A sum of squares for an Anderson impurity model on a pentagon

The operator cᵢσ removes an electron of spin σ, with nᵢσ = c†ᵢσcᵢσ and nᵢ = nᵢ↑ + nᵢ↓. Summing over both spins, over all sites and over the bonds 1–2, 1–5, 2–3, 3–4, 4–5, H = −Σ t(c†ᵢσcⱼσ + h.c.) + Σ U nᵢ↑nᵢ↓ + Σ ε nᵢ. There are N particles. Enclose the lowest eigenvalue E₀ for
  (a) t = −2; U = 4 on site 1 and 0 elsewhere; ε = −3 on site 1 and 0 elsewhere; N = 4
  (b) t = 1; U = 4 on site 1 and 0 elsewhere; ε = −3 on site 1 and 0 elsewhere; N = 4

Bounds are rounded outwards (lower ones down, upper ones up). Unless stated otherwise, percentages come from the rounded numbers as printed.

(a) The aim is to write the energy as a constant plus squares A†A, whose means cannot be negative. H is unchanged by complex conjugation, ↑ ↔ ↓ and the site permutation (2 5)(3 4). Average the ground state over the group that these generate, and write ≃ between operators that then have equal means. Then H ≃ −6n₁↑ + 16c†₁↑c₂↑ + 16c†₂↑c₃↑ + 8c†₃↑c₄↑ + 4n₁↑n₁↓. Take
  A₁ = 11c₁↑ + 11c₂↑ + 6c₅↑ + 2n₁↓c₁↑
    A₁†A₁ = 121n₁↑ + 121n₂↑ + 36n₅↑ + 48n₁↑n₁↓ + (121c†₁↑c₂↑ + 66c†₁↑c₅↑ + 66c†₂↑c₅↑ + 22n₁↓c†₁↑c₂↑ + 12n₁↓c†₁↑c₅↑ + h.c.) ≃ 121n₁↑ + 157n₂↑ + 374c†₁↑c₂↑ + 132c†₂↑c₅↑ + 48n₁↑n₁↓ + 68n₁↑c†₁↓c₂↓
  A₂ = 2c₂↑ − 3c₃↑ − 9c₄↑ − 7c₅↑
    A₂†A₂ = 4n₂↑ + 9n₃↑ + 81n₄↑ + 49n₅↑ − (6c†₂↑c₃↑ + 18c†₂↑c₄↑ + 14c†₂↑c₅↑ − 27c†₃↑c₄↑ − 21c†₃↑c₅↑ − 63c†₄↑c₅↑ + h.c.) ≃ 53n₂↑ + 90n₃↑ + 114c†₂↑c₃↑ + 6c†₂↑c₄↑ − 28c†₂↑c₅↑ + 54c†₃↑c₄↑
  A₃ = 8c†₁↑ − 5c†₂↑ + 3c†₃↑ − 3c†₄↑ − c†₅↑ − 6n₁↓c†₁↑
    A₃†A₃ = 108 − 64n₁↑ − 60n₁↓ − 25n₂↑ − 9n₃↑ − 9n₄↑ − n₅↑ + 60n₁↑n₁↓ + (40c†₁↑c₂↑ − 24c†₁↑c₃↑ + 24c†₁↑c₄↑ + 8c†₁↑c₅↑ + 15c†₂↑c₃↑ − 15c†₂↑c₄↑ − 5c†₂↑c₅↑ + 9c†₃↑c₄↑ + 3c†₃↑c₅↑ − 3c†₄↑c₅↑ − 30n₁↓c†₁↑c₂↑ + 18n₁↓c†₁↑c₃↑ − 18n₁↓c†₁↑c₄↑ − 6n₁↓c†₁↑c₅↑ + h.c.) ≃ 108 − 124n₁↑ − 26n₂↑ − 18n₃↑ + 96c†₁↑c₂↑ + 24c†₂↑c₃↑ − 24c†₂↑c₄↑ − 10c†₂↑c₅↑ + 18c†₃↑c₄↑ + 60n₁↑n₁↓ − 72n₁↑c†₁↓c₂↓
  (Σn − 4) ≃ −4 + 2n₁↑ + 4n₂↑ + 4n₃↑, whose mean is 0
Let W = A₁†A₁ + 4A₂†A₂ + A₃†A₃ − 86(Σn − 4), and compare it with the energy term by term:
operator | coefficient in W | in 30H
c†₁↑c₂↑ | 374 + 96 = 470 | 480
c†₂↑c₃↑ | 4·114 + 24 = 480 | 480
c†₃↑c₄↑ | 4·54 + 18 = 234 | 240
n₁↑n₁↓ | 48 + 60 = 108 | 120
n₁↑ | 121 − 124 − 86·2 = −175 | −180
n₂↑ | 157 + 4·53 − 26 − 86·4 = −1 | 0
c†₂↑c₅↑ | 132 + 4·(−28) − 10 = 10 | 0
n₁↑c†₁↓c₂↓ | 68 − 72 = −4 | 0
c†₂↑c₄↑ | 4·6 − 24 = 0 | 0
n₃↑ | 4·90 − 18 − 86·4 = −2 | 0
1 | 108 − 86·(−4) = 452 | 0
So 30H ≃ W − 452 − 5n₁↑ + n₂↑ + 2n₃↑ + 10c†₁↑c₂↑ − 10c†₂↑c₅↑ + 6c†₃↑c₄↑ + 12n₁↑n₁↓ + 4n₁↑c†₁↓c₂↓. As ⟨W⟩ ≥ 0 and products of n's have means in [0, 1] and the other terms in [−½, ½], E₀ ≥ (−452 − 5 − 5 − 5 − 3 − 2)/30 = −236/15 ≥ −15.7334.

For an upper bound, fill the orthogonal orbitals (−2, 2, −2, 1, 0) and (−2, 0, 1, −2, 2) with both spins. Then γᵢⱼ = ⟨c†ᵢcⱼ⟩ for one spin is the sum of vᵢvⱼ/|v|² over the orbitals v, so γ₁₁ = 8/13, γ₂₂ = γ₅₅ = 4/13, γ₃₃ = γ₄₄ = 5/13, γ₁₂ = γ₁₅ = γ₂₃ = γ₃₄ = γ₄₅ = −4/13. By Wick's theorem, ⟨nᵢnⱼ⟩ = γᵢᵢγⱼⱼ − γᵢⱼ², without the last term for opposite spins, so ⟨n₁↑n₁↓⟩ = 64/169. This gives 40·(−4/13) = −160/13 from the hopping, 4·(64/169) = 256/169 from the interaction and −6·(8/13) = −48/13 from the site terms. So ⟨H⟩ = −2448/169 ≤ −14.4852.

Hence −15.7334 ≤ E₀ ≤ −14.4852, a gap of 10% of the energy that the trial state gains by hopping (12.308). Numerically (uncertified) E₀ ≈ −14.9359, so the lower bound has 64% of the slack. Of the unrounded lower bound's slack in the ground state, in shares rounded to add up, the squares in turn hold 18%, 3%, 19%, and the leftover terms 60%.

(b) Average as before. Then H ≃ −6n₁↑ − 8c†₁↑c₂↑ − 8c†₂↑c₃↑ − 4c†₃↑c₄↑ + 4n₁↑n₁↓. Take
  A₁ = 8c₁↑ − 6c₂↑ + 7c₄↑ − 12c₅↑ + 4n₁↓c₁↑
    A₁†A₁ = 64n₁↑ + 36n₂↑ + 49n₄↑ + 144n₅↑ + 80n₁↑n₁↓ − (48c†₁↑c₂↑ − 56c†₁↑c₄↑ + 96c†₁↑c₅↑ + 42c†₂↑c₄↑ − 72c†₂↑c₅↑ + 84c†₄↑c₅↑ + 24n₁↓c†₁↑c₂↑ − 28n₁↓c†₁↑c₄↑ + 48n₁↓c†₁↑c₅↑ + h.c.) ≃ 64n₁↑ + 180n₂↑ + 49n₃↑ − 288c†₁↑c₂↑ + 112c†₁↑c₃↑ − 168c†₂↑c₃↑ − 84c†₂↑c₄↑ + 144c†₂↑c₅↑ + 80n₁↑n₁↓ − 144n₁↑c†₁↓c₂↓ + 56n₁↑c†₁↓c₃↓
  A₂ = 3c₂↑ − 5c₃↑ + 5c₄↑ − 3c₅↑
    A₂†A₂ = 9n₂↑ + 25n₃↑ + 25n₄↑ + 9n₅↑ − (15c†₂↑c₃↑ − 15c†₂↑c₄↑ + 9c†₂↑c₅↑ + 25c†₃↑c₄↑ − 15c†₃↑c₅↑ + 15c†₄↑c₅↑ + h.c.) ≃ 18n₂↑ + 50n₃↑ − 60c†₂↑c₃↑ + 60c†₂↑c₄↑ − 18c†₂↑c₅↑ − 50c†₃↑c₄↑
  A₃ = 4c†₁↑ + 6c†₂↑ + 6c†₃↑ + 7c†₄↑ + 6c†₅↑ + 2n₁↓c†₁↑
    A₃†A₃ = 173 − 16n₁↑ + 20n₁↓ − 36n₂↑ − 36n₃↑ − 49n₄↑ − 36n₅↑ − 20n₁↑n₁↓ − (24c†₁↑c₂↑ + 24c†₁↑c₃↑ + 28c†₁↑c₄↑ + 24c†₁↑c₅↑ + 36c†₂↑c₃↑ + 42c†₂↑c₄↑ + 36c†₂↑c₅↑ + 42c†₃↑c₄↑ + 36c†₃↑c₅↑ + 42c†₄↑c₅↑ + 12n₁↓c†₁↑c₂↑ + 12n₁↓c†₁↑c₃↑ + 14n₁↓c†₁↑c₄↑ + 12n₁↓c†₁↑c₅↑ + h.c.) ≃ 173 + 4n₁↑ − 72n₂↑ − 85n₃↑ − 96c†₁↑c₂↑ − 104c†₁↑c₃↑ − 156c†₂↑c₃↑ − 156c†₂↑c₄↑ − 72c†₂↑c₅↑ − 84c†₃↑c₄↑ − 20n₁↑n₁↓ − 48n₁↑c†₁↓c₂↓ − 52n₁↑c†₁↓c₃↓
  A₄ = 4c†₁↑c†₁↓ − c†₁↓c†₂↑ − c†₁↓c†₅↑ (a Q condition, as squares of pairs c†c† are called)
    A₄†A₄ = 18 − 16n₁↑ − 18n₁↓ − n₂↑ − n₅↑ + 16n₁↑n₁↓ + n₁↓n₂↑ + n₁↓n₅↑ − (4c†₁↑c₂↑ + 4c†₁↑c₅↑ + c†₂↑c₅↑ − 4n₁↓c†₁↑c₂↑ − 4n₁↓c†₁↑c₅↑ − n₁↓c†₂↑c₅↑ + h.c.) ≃ 18 − 34n₁↑ − 2n₂↑ − 16c†₁↑c₂↑ − 2c†₂↑c₅↑ + 16n₁↑n₁↓ + 2n₁↑n₂↓ + 16n₁↑c†₁↓c₂↓ + 2n₁↑c†₂↓c₅↓
  A₅ = c†₁↑c₂↓ + c†₁↑c₅↓ (a G condition, as squares of one-body operators are called)
    A₅†A₅ = n₂↓ + n₅↓ − n₁↑n₂↓ − n₁↑n₅↓ + (c†₂↓c₅↓ − n₁↑c†₂↓c₅↓ + h.c.) ≃ 2n₂↑ + 2c†₂↑c₅↑ − 2n₁↑n₂↓ − 2n₁↑c†₂↓c₅↓
  (Σn − 4) ≃ −4 + 2n₁↑ + 4n₂↑ + 4n₃↑, whose mean is 0
Let W = A₁†A₁ + 4A₂†A₂ + A₃†A₃ + 12A₄†A₄ + 12A₅†A₅ − 45(Σn − 4):
operator | in W | in 72H
c†₁↑c₂↑ | −288 − 96 + 12·(−16) = −576 | −576
c†₂↑c₃↑ | −168 + 4·(−60) − 156 = −564 | −576
c†₃↑c₄↑ | 4·(−50) − 84 = −284 | −288
n₁↑n₁↓ | 80 − 20 + 12·16 = 252 | 288
n₁↑ | 64 + 4 + 12·(−34) − 45·2 = −430 | −432
c†₁↑c₃↑ | 112 − 104 = 8 | 0
n₂↑ | 180 + 4·18 − 72 + 12·(−2) + 12·2 − 45·4 = 0 | 0
c†₂↑c₄↑ | −84 + 4·60 − 156 = 0 | 0
c†₂↑c₅↑ | 144 + 4·(−18) − 72 + 12·(−2) + 12·2 = 0 | 0
n₁↑c†₁↓c₂↓ | −144 − 48 + 12·16 = 0 | 0
n₃↑ | 49 + 4·50 − 85 − 45·4 = −16 | 0
n₁↑c†₁↓c₃↓ | 56 − 52 = 4 | 0
n₁↑n₂↓ | 12·2 + 12·(−2) = 0 | 0
n₁↑c†₂↓c₅↓ | 12·2 + 12·(−2) = 0 | 0
1 | 173 + 12·18 − 45·(−4) = 569 | 0
So 72H ≃ W − 569 − 2n₁↑ + 16n₃↑ − 8c†₁↑c₃↑ − 12c†₂↑c₃↑ − 4c†₃↑c₄↑ + 36n₁↑n₁↓ − 4n₁↑c†₁↓c₃↓. Thus E₀ ≥ (−569 − 2 − 4 − 6 − 2 − 2)/72 = −65/8 = −8.125.

For an upper bound, fill the orthogonal orbitals (−1, 0, 1, 1, 0) and (4, 3, 2, 2, 3) with both spins. Then γ₁₁ = 5/7, γ₂₂ = γ₅₅ = 3/14, γ₃₃ = γ₄₄ = γ₃₄ = 3/7, γ₁₂ = γ₁₅ = 2/7, γ₂₃ = γ₄₅ = 1/7. By Wick's theorem, ⟨n₁↑n₁↓⟩ = 25/49. This gives −8·(2/7) − 8·(1/7) − 4·(3/7) = −36/7 from the hopping, 4·(25/49) = 100/49 from the interaction and −6·(5/7) = −30/7 from the site terms. So ⟨H⟩ = −362/49 ≤ −7.3877.

Hence −8.125 ≤ E₀ ≤ −7.3877, a gap of 14% of the energy that the trial state gains by hopping (5.143). Numerically E₀ ≈ −7.5753, so the lower bound has 75% of the slack. The squares hold 13%, under 1%, 12%, 16%, 8%, and the leftover terms 51%.